The 4dσ level of LiHe⁴⁺ at R = 2.5 bohr

An electron in ℝ³ has H = −½Δ − 3/r_A − 2/r_B in atomic units, with A and B fixed 2.5 apart. In ξ = (r_A+r_B)/2.5 and η = (r_B−r_A)/2.5, 4dσ has axial angular momentum m = 0, one node in ξ and 2 nodes in η. We enclose the 4dσ eigenvalue E.

Bounds are rounded outwards (lower ones down, upper ones up). Gaps and percentages come from the printed numbers, unless stated otherwise.

At R = 0 the level is the 4d state of charge 5, at −25/32. 2sσ, 3pσ and 4dσ never cross, so at large R they end at −9/8 (n = 2 on A), −1/2 (n = 2 on B) and −1/2 (n = 3 on A) (in a tie B's state is lower, as it feels the larger neighbour), 4dσ with parabolic numbers n₁ = 1, n₂ = 1.

With E = −(8/25)p², 2r_Ar_B(H−E) splits into
X = −∂(ξ²−1)∂ + p²(ξ²−1) − 12.5ξ on ξ > 1 and Y = −∂(1−η²)∂ + p²(1−η²) − 2.5η on |η| < 1.
Let α be X's second eigenvalue, and β Y's third. Both grow with p, and they cancel at the p of 4dσ. So any p and λ with α ≥ λ ≥ −β prove E ≥ −(8/25)p², and the reverse inequalities prove the reverse.

For a lower bound take p = 1.74 and λ = −7.59, and put ν = 12.5/2p = 625/174 and x = 3.48(ξ−1). Expand in Laguerre functions, f = e^(−x/2) Σ cₖLₖ(x). X is the diagonal 6.96(k+1/2) − ν(ν−1) − 12.5, plus D†D with D = x d/dx + x/2 − 451/174. D†D is a sum of squares that link neighbouring k. Dropping the squares that reach k ≥ 3 can only lower X + 7.59. It leaves a diagonal tail ≥ 10.1 and this form, exact in the proof and rounded here:
−10.74c₀² − 3.780c₁² + 3.180c₂² + (2.592c₀ + c₁)² + (1.592c₁ + 2c₂)².
Gaussian elimination, here and below on the exact form, gives the pivots −4.02 (c₀), 1.42 (c₁), 0.0636 (c₂). Each negative one counts an eigenvalue under λ, and with one negative pivot, α ≥ −7.59.

On series Σ (2l+1)uₗPₗ(η) of Legendre polynomials, Y − 7.59 has the form Σ [(2l+1)(l²+l−10.09)uₗ² + 2.5(l+1)(uₗ−uₗ₊₁)² + 3.0276(l+1)(l+2)(uₗ−uₗ₊₂)²/(2l+3)]. Dropping the squares that reach l ≥ 6 leaves a tail ≥ 31.91 and this symmetric 6×6 band matrix:
l | diagonal | to l+1 | to l+2 | pivot
0 | −5.572 | −2.5 | −2.018 | −5.57
1 | −13.14 | −5 | −3.633 | −12.0
2 | −0.7414 | −7.5 | −5.190 | 1.38
3 | 41.23 | −10 | −6.728 | 14.0
4 | 116.9 | −12.5 | – | 17.5
5 | 238.2 | – | – | 188
With 2 negative pivots, β ≥ 7.59 and E ≥ −(8/25)(1.74)² ≥ −0.969.

For an upper bound keep every square, but set the coefficients with k ≥ 3 or l ≥ 6 to zero, which can only raise α and β. At p = 1.73, λ = −7.6 and ν = 625/173, X + 7.6 gives
−10.88c₀² − 3.959c₁² + 2.961c₂² + (2.613c₀ + c₁)² + (1.613c₁ + 2c₂)² + (0.6127c₂)²,
with pivots −4.05 (c₀), 1.33 (c₁), −0.508 (c₂), so α < −7.6. Y − 7.6 gives Σ [(2l+1)(l²+l−10.1)uₗ² + 2.5(l+1)(uₗ−uₗ₊₁)² + 2.9929(l+1)(l+2)(uₗ−uₗ₊₂)²/(2l+3)]:
l | diagonal | to l+1 | to l+2 | pivot
0 | −5.605 | −2.5 | −1.995 | −5.60
1 | −13.21 | −5 | −3.591 | −12.1
2 | −0.8740 | −7.5 | −5.131 | 1.23
3 | 41.04 | −10 | −6.651 | 10.1
4 | 124.9 | −12.5 | – | −25.3
5 | 262.7 | – | – | 310
With 3 negative pivots, β < 7.6 and E < −0.957.

Keeping N Laguerre and L Legendre terms, and tuning p, gives these bounds on E. The spreads are the distances between the two bounds on α, and on β, at the true p.
N | L | α spread | β spread | lower | upper | gap/(−E) | time
0 | 0 | – | – | −1.68 | none | – | 6 ms
3 | 4 | 0.04 | 1 | −1.049 | −0.958 | 9.4% | 9 ms
3 | 6 | 0.04 | 0.005 | −0.9675 | −0.9635 | 0.41% | 8 ms
4 | 8 | 0.0002 | 3×10⁻⁶ | −0.965165 | −0.965150 | 0.0016% | 9 ms
5 | 8 | 5×10⁻⁶ | 3×10⁻⁶ | −0.96515760 | −0.96515697 | 6.5×10⁻⁵% | 9 ms
6 | 10 | 2×10⁻⁷ | 5×10⁻¹⁰ | −0.965157163 | −0.965157142 | 2.2×10⁻⁶% | 10 ms
The first row, with no squares, solves 6p + 6.25/p − 39.0625/p² = 9. With long cuts but one whole group of squares omitted, the bound is −1.21 without D†D (25% too low), −1.19 without 2.5(1−η) (23% too low) and −1.11 without p²(1−η²) (15% too low).

Uncertified, the eigenfunctions of X and Y for 4dσ have ⟨ξ⟩ = 1.886, ⟨ξ²⟩ = 4.405, ⟨η⟩ = −0.063 and ⟨η²⟩ = 0.492. So ⟨1/r_A⟩ = (4/5)(1.886 − 0.063)/(4.405 − 0.492) = 0.373, ⟨1/r_B⟩ = (4/5)(1.886 + 0.063)/(4.405 − 0.492) = 0.398. Their unrounded values give ⟨−½Δ⟩ = 0.950 and, by the virial theorem, dE/dR = 0.0061.

Going through the united atom's n = 4 shell, cuts that reach a gap of 0.01% before rounding give:
level | ξ, η nodes | p | N | L | E
4sσ | 3, 0 | 1.3 | 6 | 5 | [−0.54754, −0.54751]
4pσ | 2, 1 | 1.5 | 5 | 6 | [−0.72702, −0.72700]
4pπ | 2, 0 | 1.4 | 4 | 5 | [−0.60336, −0.60334]
4dσ | 1, 2 | 1.7 | 4 | 7 | [−0.96518, −0.96515]
4dπ | 1, 1 | 1.5 | 4 | 6 | [−0.76622, −0.76619]
4dδ | 1, 0 | 1.4 | 4 | 5 | [−0.65895, −0.65893]
4fσ | 0, 3 | 1.7 | 4 | 8 | [−0.92153, −0.92151]
4fπ | 0, 2 | 1.6 | 4 | 7 | [−0.84394, −0.84393]
4fδ | 0, 1 | 1.5 | 3 | 6 | [−0.76709, −0.76708]
4fφ | 0, 0 | 1.5 | 3 | 4 | [−0.70224, −0.70220]
This proves 4dσ < 4fσ < 4fπ < 4fδ < 4dπ < 4pσ < 4fφ < 4dδ < 4pπ < 4sσ.